Two-dimensional He in a trap: a lower bound from the local energy, built term by term

Electrons 1 and 2 move in the xy plane around a fixed nucleus of charge 2. Their distances from it are a and b, and from each other u, and ∇ acts on the coordinates of both. A harmonic trap of frequency 10 pulls both towards the nucleus. E is the ground-state energy. In atomic units
  H = −∇²/2 + V, with V = −2/a − 2/b + 1/u + 50a² + 50b².
A large variational calculation gives E ≈ −4.1658 (computed). The task is to prove a lower bound without a basis set.

Use Hylleraas's coordinates s = a + b, t = a − b and u. Let p = ab, and let c = (a² + b² − u²)/(2ab) be the cosine of the angle at the nucleus. So V = 1/u − 2s/p + 25s² + 25t², and the configurations are |t| ≤ u ≤ s. The lowest state is unique and has no nodes, so it is a function of s, t and u that is even in t. With Δ = ∇²,
  |∇s|² = 2, |∇t|² = 2, |∇u|² = 2, ∇s·∇t = 0, ∇s·∇u = s(1 − c)/u, ∇t·∇u = t(1 + c)/u, Δs = s/p, Δt = −t/p, Δu = 2/u.

The local energy of φ = exp(−S) is
  W = Hφ/φ = V + ΔS/2 − |∇S|²/2.
For any state ψ of this form, integration by parts gives ⟨ψ|H − W|ψ⟩ = ∫|∇ψ − ψ∇φ/φ|²/2 ≥ 0, so E ≥ inf W (Barta's inequality). Here S must be finite inside the region. It may have cusps, but no kink across a surface, which would add a delta function to W. W is concave in the coefficients of S, so optimizing them is a convex problem with one constraint for each configuration, and only a few constraints are active. Adding a multiple of f to S changes W at the rate Δf/2 − ∇S·∇f. It can raise the best bound by at most its coefficient times the sum of these rates, weighted by the active constraints' Lagrange multipliers. Limits are for ε → 0⁺. Where W diverges, the constraint is that its leading coefficient is not negative, and the rates are those of that coefficient. The rates use the printed coefficients. Multipliers and optimized values are only computed. The multipliers add up to 1, apart from those where W diverges, and negligible ones are left out. “Proved” means that W ≥ the bound, with its denominators cleared, was verified rigorously for all configurations by Bernstein subdivision. Proved bounds are rounded down, and the gaps and their percentages come from the bounds and E as printed.

Start with S = αs + βu + γ(a² + b²), for which
  W = (β + 1)/u + 4γ − β² + (α − 4)s/(2p) + 25s² + 25t² − (α + γa + γb)² − (γa − γb)² − βs(1 − c)(α + γa + γb)/u − βt(1 + c)(γa − γb)/u.
With γ = 2, β = −0.3 and α = 4, E ≥ −6.8 is proved, which leaves a gap of 2.6 to the computed E.
At the optimum, the active constraints are:
  (1) s = 0.46, t = 0, u = 0.33 (92° apart as seen from the nucleus): multiplier 0.53
  (2) s = 0.374, t = 0.246, u = 0.246 (in line on the same side of the nucleus): multiplier 0.47
  (3) s = 0.2 + ε, t = 0.2, u = 0.2 (electron 2 at the nucleus, in line on the same side of the nucleus): εW → α − 4, multiplier 2.7
Constraint (1) lies on t = 0, where
  W = −β²(s² − u²)/s² + 2(α − 4)/s + (β + 1)/u + 4γ + 25s² − (α + βu/s + γs)².

Each new term comes from a scan of simple ones, with constants sized from the variational wave function. Every candidate in turn is added, with all the coefficients roughly optimized, and one is picked by how much of the gap it closes, with a penalty for a long Δf. The other candidates shown are sampled afterwards, favouring those that gain, but leaving out any that beat it or nearly tie. Pairs of the candidates shown are tried too, though some may be skipped. A pair is kept only if it looks clearly better than those tried that include the term picked and have no tiny coefficient. The search also tries dropping a term that it added earlier, or changing any constant in it. These tries are reported only when they are adopted.

Round 1. About 80 candidates are tried for a term δf, including these:
  f = s²/(1 + s), Δf = 4/(1 + s) + 2s²/(p(1 + s)) − 8s/(1 + s)² − s³/(p(1 + s)²) + 4s²/(1 + s)³.
  f = u², Δf = 8.
  f = st²/(s² + t²), Δf = 4s(s⁴ − 7s²t² + 4t⁴)/((s² + t²)²(s² − t²)).
  f = s², Δf = 4 + 2s²/p.
  f = ln(0.2 + s² + t²), Δf = 40(2 + 5s² + 5t²)/(1 + 5s² + 5t²)².
  f = ln(1 + s), Δf = s/(p(1 + s)) − 2/(1 + s)².
  f = ln(0.3 + s − u), Δf = −2/(u(0.3 + s − u)) + s/(p(0.3 + s − u)) − 4/(0.3 + s − u)² + 2s(1 − c)/(u(0.3 + s − u)²).
With all the coefficients optimized again:
  f | rates at (1), (2), (3) | weighted sum | best δ | bound
  s²/(1 + s) | −2.04, 0.738, 0.306 | 0.092 | no gain (meaning under about 1% of what is left to gain)
  u² | −0.26, 3.8, 0 | 1.6 | 0.38 | −6.45
  st²/(s² + t²) | 4.3, −5.0, −0.5 | −1.4 | −0.044 | −6.72
  s² | −2.7, 1.9, 0.4 | 0.54 | no gain
  ln(0.2 + s² + t²) | −6.6, −3.2, 0 | −5.0 | −0.22 | −5.83
  ln(1 + s) | −3.9, −0.58, 0.83 | −0.099 | no gain
  ln(0.3 + s − u) | −6.9, −20, 3.3 | −4.1 | −0.038 | −6.68
Keep ln(0.2 + s² + t²), so that S = αs + βu + γ(a² + b²) + δ ln(0.2 + s² + t²).
With δ = −0.22, γ = 3, β = −0.3 and α = 4.01, E ≥ −5.9 is proved, which leaves a gap of 1.7.
At the optimum, the active constraints are:
  (1) s = 0.65, t = 0, u = 0.36 (67° apart as seen from the nucleus): multiplier 0.38
  (2) s = 0.26, t = 0.19, u = 0.19 (in line on the same side of the nucleus): multiplier 0.38
  (3) s = 0.25, t = 0, u = 0.25 (in line on opposite sides of the nucleus): multiplier 0.24
Constraint (3) lies on s = u, t = 0, where
  W = (2α + β − 7)/u + 4γ + 25u² + 8δ/(0.2 + u²) − 4δu²/(0.2 + u²)² − (α + β + γu + 2δu/(0.2 + u²))².

Round 2. About 80 candidates are tried for a term ηf, including these:
  f = u³/(0.1 + s)², Δf = 18u/(0.1 + s)² − 12su(1 − c)/(0.1 + s)³ − 2su³/(p(0.1 + s)³) + 12u³/(0.1 + s)⁴.
  f = t²/(0.5 + s)², Δf = 4/(0.5 + s)² − 2t²/(p(0.5 + s)²) − 2st²/(p(0.5 + s)³) + 12t²/(0.5 + s)⁴.
  f = t²/(0.01 + t²), Δf = 4/(0.01 + t²) − 2t²/(p(0.01 + t²)) − 20t²/(0.01 + t²)² + 2t⁴/(p(0.01 + t²)²) + 16t⁴/(0.01 + t²)³.
  f = ln(0.3 + s − u).
  f = s².
  f = ln(0.1 + u), Δf = 2/(u(0.1 + u)) − 2/(0.1 + u)².
With all the coefficients optimized again:
  f | rates at (1), (2), (3) | weighted sum | best η | bound
  u³/(0.1 + s)² | 2.5, 13, −5.2 | 4.6 | 0.022 | −5.76
  t²/(0.5 + s)² | 1.5, −5.1, 3.6 | −0.50 | no gain
  t²/(0.01 + t²) | 200, −42, 200 | 110 | 0.00061 | −5.81
  ln(0.3 + s − u) | −11, −8.1, 13 | −4.1 | −0.021 | −5.76
  s² | −7.9, 6.0, 2.0 | −0.24 | no gain
  ln(0.1 + u) | −11, 6.3, −20 | −6.6 | −0.084 | −5.49
Keep ln(0.1 + u), so that S = αs + βu + γ(a² + b²) + δ ln(0.2 + s² + t²) + η ln(0.1 + u).
With η = −0.08, δ = −0.25, γ = 3, β = −0.14 and α = 4.05, E ≥ −5.53 is proved, which leaves a gap of 1.4.
At the optimum, the active constraints are:
  (1) s = 0.23, t = 0.15, u = 0.15 (in line on the same side of the nucleus): multiplier 0.51
  (2) s = 0.62, t = 0, u = 0.58 (139° apart as seen from the nucleus): multiplier 0.47
  (3) s = 0.3, t = 0, u = 0.3 (in line on opposite sides of the nucleus): multiplier 0.02

Round 3. About 80 candidates are tried for a term ζf, including these:
  f = u²/(0.1 + s)², Δf = 8/(0.1 + s)² − 8s(1 − c)/(0.1 + s)³ − 2su²/(p(0.1 + s)³) + 12u²/(0.1 + s)⁴.
  f = t²/u, Δf = −2t²(1 + 2c)/u³ + 4/u − 2t²/(up).
  f = t²/(0.1 + u)², Δf = 4/(0.1 + u)² − 2t²/(p(0.1 + u)²) − 4t²(3 + 2c)/(u(0.1 + u)³) + 12t²/(0.1 + u)⁴.
  f = u/(0.1 + s)², Δf = 2/(u(0.1 + s)²) − 4s(1 − c)/(u(0.1 + s)³) − 2su/(p(0.1 + s)³) + 12u/(0.1 + s)⁴.
  f = ln(0.1 + t²), Δf = 4/(0.1 + t²) − 2t²/(p(0.1 + t²)) − 8t²/(0.1 + t²)².
  f = u/(0.5 + s)², Δf = 2/(u(0.5 + s)²) − 4s(1 − c)/(u(0.5 + s)³) − 2su/(p(0.5 + s)³) + 12u/(0.5 + s)⁴.
  f = st²/(s² + t²).
With all the coefficients optimized again:
  f | rates at (1), (2), (3) | weighted sum | best ζ | bound
  u²/(0.1 + s)² | 42, −5.1, −18 | 19 | 0.018 | −5.24
  t²/u | −26, 3.4, 6.7 | −12 | −0.037 | −5.21
  t²/(0.1 + u)² | −76, 4.3, 13 | −36 | −0.015 | −5.08
  u/(0.1 + s)² | 88, 9.7, −8.3 | 49 | 0.0031 | −5.37
  ln(0.1 + t²) | −12, 20, 20 | 3.7 | 0.023 | −5.45
  u/(0.5 + s)² | 12, −0.87, −9.2 | 5.5 | 0.048 | −5.37
  st²/(s² + t²) | −7.9, 3.2, 6.7 | −2.4 | −0.042 | −5.41
Keep t²/(0.1 + u)², so that S = αs + βu + γ(a² + b²) + δ ln(0.2 + s² + t²) + η ln(0.1 + u) + ζt²/(0.1 + u)².
With ζ = −0.015, η = −0.079, δ = −0.23, γ = 2.96, β = −0.21 and α = 4, E ≥ −5.09 is proved, which leaves a gap of 0.92.
At the optimum, the active constraints are:
  (1) s = 0.625, t = 0, u = 0.364 (71° apart as seen from the nucleus): multiplier 0.44
  (2) s = 0.263, t = 0, u = 0.227 (119° apart as seen from the nucleus): multiplier 0.39
  (3) s = 0.25, t = 0.16, u = 0.16 (in line on the same side of the nucleus): multiplier 0.17
  (4) s = ε + ε², t = ε, u = ε (both at the nucleus, in line on the same side of the nucleus): ε²W → α − 4, multiplier 2.4
  (5) s = 0.2 + ε, t = 0, u = ε (electrons 1 and 2 together): εW → β + 10η + 1, multiplier 0.89

Round 4. About 80 candidates are tried for a term κf, including these:
  f = u³/(0.1 + s)².
  f = u²/(1 + s)³, Δf = 8/(1 + s)³ − 12s(1 − c)/(1 + s)⁴ − 3su²/(p(1 + s)⁴) + 24u²/(1 + s)⁵.
  f = ln(0.1 + t²).
  f = u²/(0.5 + s)³, Δf = 8/(0.5 + s)³ − 12s(1 − c)/(0.5 + s)⁴ − 3su²/(p(0.5 + s)⁴) + 24u²/(0.5 + s)⁵.
With all the coefficients optimized again:
  f | rates at (1), (2), (3), (4), (5) | weighted sum | best κ | bound
  u³/(0.1 + s)² | 2.5, 0.82, 13, 0, 0 | 3.6 | no gain
  u²/(1 + s)³ | 0.18, −0.21, 2.1, 0, 0 | 0.35 | 0.091 | −5.05
  ln(0.1 + t²) | 20, 20, −11, 0, 0 | 15 | 0.026 | −4.83
  u²/(0.5 + s)³ | 1.1, −2.1, 10, 0, 0 | 1.4 | 0.038 | −5.06
Keep ln(0.1 + t²), so that S = αs + βu + γ(a² + b²) + δ ln(0.2 + s² + t²) + η ln(0.1 + u) + ζt²/(0.1 + u)² + κ ln(0.1 + t²).
With κ = 0.03, ζ = −0.024, η = −0.083, δ = −0.25, γ = 3, β = −0.17 and α = 4.02, E ≥ −4.85 is proved, which leaves a gap of 0.68.
At the optimum, the active constraints are:
  (1) s = 0.607, t = 0.186, u = 0.343 (60° apart as seen from the nucleus): multiplier 0.433
  (2) s = 0.241, t = 0, u = 0.226 (139° apart as seen from the nucleus): multiplier 0.33
  (3) s = 0.293, t = 0.173, u = 0.21 (60° apart as seen from the nucleus): multiplier 0.23
  (4) s = 0.31, t = 0.23, u = 0.23 (in line on the same side of the nucleus): multiplier 0.007
  (5) s = 0.65 + ε, t = 0.65, u = 0.65 (electron 2 at the nucleus, in line on the same side of the nucleus): εW → α − 104ζ/45 − 520κ/209 − 4, multiplier 2.3
  (6) s = 0.2 + ε, t = 0, u = ε (electrons 1 and 2 together): εW → β + 10η + 1, multiplier 1

Round 5. About 80 candidates are tried for a term νf, including these:
  f = s²/(0.5 + s), Δf = 4/(0.5 + s) + 2s²/(p(0.5 + s)) − 8s/(0.5 + s)² − s³/(p(0.5 + s)²) + 4s²/(0.5 + s)³.
  f = s²/(1 + s).
  f = ln(0.3 + u), Δf = 2/(u(0.3 + u)) − 2/(0.3 + u)².
  f = ln(1 + u), Δf = 2/(u(1 + u)) − 2/(1 + u)².
With all the coefficients optimized again:
  f | rates at (1), (2), (3), (4), (5), (6) | weighted sum | best ν | bound
  s²/(0.5 + s) | −5.0, 1.5, 2.1, 4.2, 0.81, 0 | 0.71 | 0.020 | −4.82
  s²/(1 + s) | −3.6, 1.2, 1.7, 3.1, 0.63, 0 | 0.70 | 0.023 | −4.82
  ln(0.3 + u) | −4.7, −8.8, 0.30, 4.6, 0, 3.3 | −1.5 | −0.13 | −4.70
  ln(1 + u) | −1.6, −2.9, 1.1, 2.9, 0, 1 | −0.38 | −0.45 | −4.72
Keep ln(0.3 + u), so that S = αs + βu + γ(a² + b²) + δ ln(0.2 + s² + t²) + η ln(0.1 + u) + ζt²/(0.1 + u)² + κ ln(0.1 + t²) + ν ln(0.3 + u).
With ν = −0.13, κ = 0.03, ζ = −0.027, η = −0.05, δ = −0.24, γ = 2.97, β = −0.046 and α = 4.013, E ≥ −4.73 is proved, which leaves a gap of 0.56.

So far, S = 4.013s − 0.046u + 2.97(a² + b²) − 0.24 ln(0.2 + s² + t²) − 0.05 ln(0.1 + u) − 0.027t²/(0.1 + u)² + 0.03 ln(0.1 + t²) − 0.13 ln(0.3 + u)
gives E ≥ −4.73. The gap is 21% of the first one. Optimized, all the terms give −4.70, and leaving out one that was added earlier would give:
  without ln(0.2 + s² + t²): −5.65
  without ln(0.1 + u): −4.80
  without t²/(0.1 + u)²: −5.42
  without ln(0.1 + t²): −4.97

The search went further. Those steps are left out, as each gained little or was not proved, but they did lead to a better bound. The best one proved is E ≥ −4.64, which leaves a gap of 0.47, and comes from
  S = 4.035s − 0.006u + 2.89(a² + b²) − 0.23 ln(0.2 + s² + t²) − 0.036 ln(0.1 + u) − 0.025t²/(0.1 + u)² + 0.03 ln(0.1 + t²) − 0.19 ln(0.3 + u) + 0.0035u/(0.1 + s)².